A conformal image of the disc, of degree 13 and with twofold symmetry

The region is the image of |z| < 1 under f = z + z³/4 + 3z⁵/20 + 3z⁷/28 + z⁹/12 + 3z¹¹/44 + z¹³/26. Bound the lowest eigenvalue λ of the continuum −∇² with a hard wall.

Bounds are rounded outwards (lower ones down, upper ones up). Gaps and percentages come from the printed bounds.

Here f′ = 1 + 3z²/4 + 3z⁴/4 + 3z⁶/4 + 3z⁸/4 + 3z¹⁰/4 + z¹²/2. As (1 − z²)f′ = 1 − z²/4 − z¹²/4 − z¹⁴/2 has a positive real part, f is close-to-convex and so one-to-one (Kaplan). Pulled back to the disc, with z = r exp(iθ), the problem is −∇²ψ = λ|f′|²ψ. The area is π(1 + 3/16 + 9/80 + 9/112 + 1/16 + 9/176 + 1/52) ≤ 1.51323π, so with j = 2.4048255…, Faber–Krahn gives λ ≥ j²/1.51323 ≥ 3.821. The trial state 1 − r² gives λ ≤ 1/(1/6 + 3/320 + 3/1120 + 1/896 + 1/1760 + 3/9152 + 1/10920) ≤ 5.531. The torsion function solves −∇²w₁ = |f′|² term by term:

source | term of w₁ | ∫source×w₁/π
1 | (1 − r²)/4 | 0.146889
9r⁴/16 | (1 − r⁶)/64 | 0.014691
9r⁸/16 | 9(1 − r¹⁰)/1600 | 0.006097
9r¹²/16 | 9(1 − r¹⁴)/3136 | 0.003346
9r¹⁶/16 | (1 − r¹⁸)/576 | 0.002119
9r²⁰/16 | 9(1 − r²²)/7744 | 0.001463
r²⁴/4 | (1 − r²⁶)/2704 | 0.000477
3r²/2 × cos 2θ | (r² − r⁴)/8 × cos 2θ | 0.012983
9r⁶/8 × cos 2θ | 3(r² − r⁸)/160 × cos 2θ | 0.004187
9r¹⁰/8 × cos 2θ | 9(r² − r¹²)/1120 × cos 2θ | 0.002349
9r¹⁴/8 × cos 2θ | (r² − r¹⁶)/224 × cos 2θ | 0.001510
9r¹⁸/8 × cos 2θ | (r² − r²⁰)/352 × cos 2θ | 0.001054
3r²²/4 × cos 2θ | 3(r² − r²⁴)/2288 × cos 2θ | 0.000519
3r⁴/2 × cos 4θ | 3(r⁴ − r⁶)/40 × cos 4θ | 0.003571
9r⁸/8 × cos 4θ | 3(r⁴ − r¹⁰)/224 × cos 4θ | 0.001505
9r¹²/8 × cos 4θ | (r⁴ − r¹⁴)/160 × cos 4θ | 0.000967
9r¹⁶/8 × cos 4θ | 9(r⁴ − r¹⁸)/2464 × cos 4θ | 0.000676
3r²⁰/4 × cos 4θ | (r⁴ − r²²)/624 × cos 4θ | 0.000333
3r⁶/2 × cos 6θ | 3(r⁶ − r⁸)/56 × cos 6θ | 0.001391
9r¹⁰/8 × cos 6θ | (r⁶ − r¹²)/96 × cos 6θ | 0.000668
9r¹⁴/8 × cos 6θ | 9(r⁶ − r¹⁶)/1760 × cos 6θ | 0.000465
3r¹⁸/4 × cos 6θ | 3(r⁶ − r²⁰)/1456 × cos 6θ | 0.000228
3r⁸/2 × cos 8θ | (r⁸ − r¹⁰)/24 × cos 8θ | 0.000611
9r¹²/8 × cos 8θ | 3(r⁸ − r¹⁴)/352 × cos 8θ | 0.000317
3r¹⁶/4 × cos 8θ | 3(r⁸ − r¹⁸)/1040 × cos 8θ | 0.000155
3r¹⁰/2 × cos 10θ | 3(r¹⁰ − r¹²)/88 × cos 10θ | 0.000264
3r¹⁴/4 × cos 10θ | (r¹⁰ − r¹⁶)/208 × cos 10θ | 0.000096
r¹² × cos 12θ | (r¹² − r¹⁴)/52 × cos 12θ | 0.000053

The last column adds up to m₁ ≤ 0.20899. The disc with the same torsional rigidity πm₁ has a lower level (Kohler-Jobin), so λ ≥ j²/√(8m₁) ≥ 4.4725. Iterate −∇²wₙ₊₁ = |f′|²wₙ exactly, with mₙ = ∫|f′|²wₙ/π and m₀ = area/π. Then wₙ has the energy m₂ₙ₋₁/m₂ₙ, an upper bound, and the variance m₂ₙ₋₂/m₂ₙ − (m₂ₙ₋₁/m₂ₙ)². From below, Payne–Rayner's (∫ψ)² ≥ (4π/λ)∫ψ² gives λ²ⁿ⁺¹ ≥ 4/m₂ₙ, and Temple can use λ₂ ≥ 7.64, twice Faber–Krahn's bound (Krahn–Szegő).

n | m₂ₙ₋₁ | m₂ₙ | variance | Payne–Rayner | Temple | upper | Temple's gap/upper | time so far
1 | 0.208984 | 0.0385847 | 9.88 | 4.6976 | 0.972 | 5.417 | 82% | 8 ms
2 | 0.00740474 | 0.00143529 | 0.267 | 4.8867 | 5.051 | 5.1591 | 2.1% | 60 ms
3 | 0.000279141 | 5.43565×10⁻⁵ | 0.033 | 4.9574 | 5.122 | 5.136 | 0.27% | 0.2 s

The best mixtures of the first two, three and four iterates put λ in [5.075, 5.142], [5.1293, 5.1314] and [5.131197, 5.131207]. Against the last upper bound, Faber–Krahn is 26% too low, and Kohler-Jobin 13%.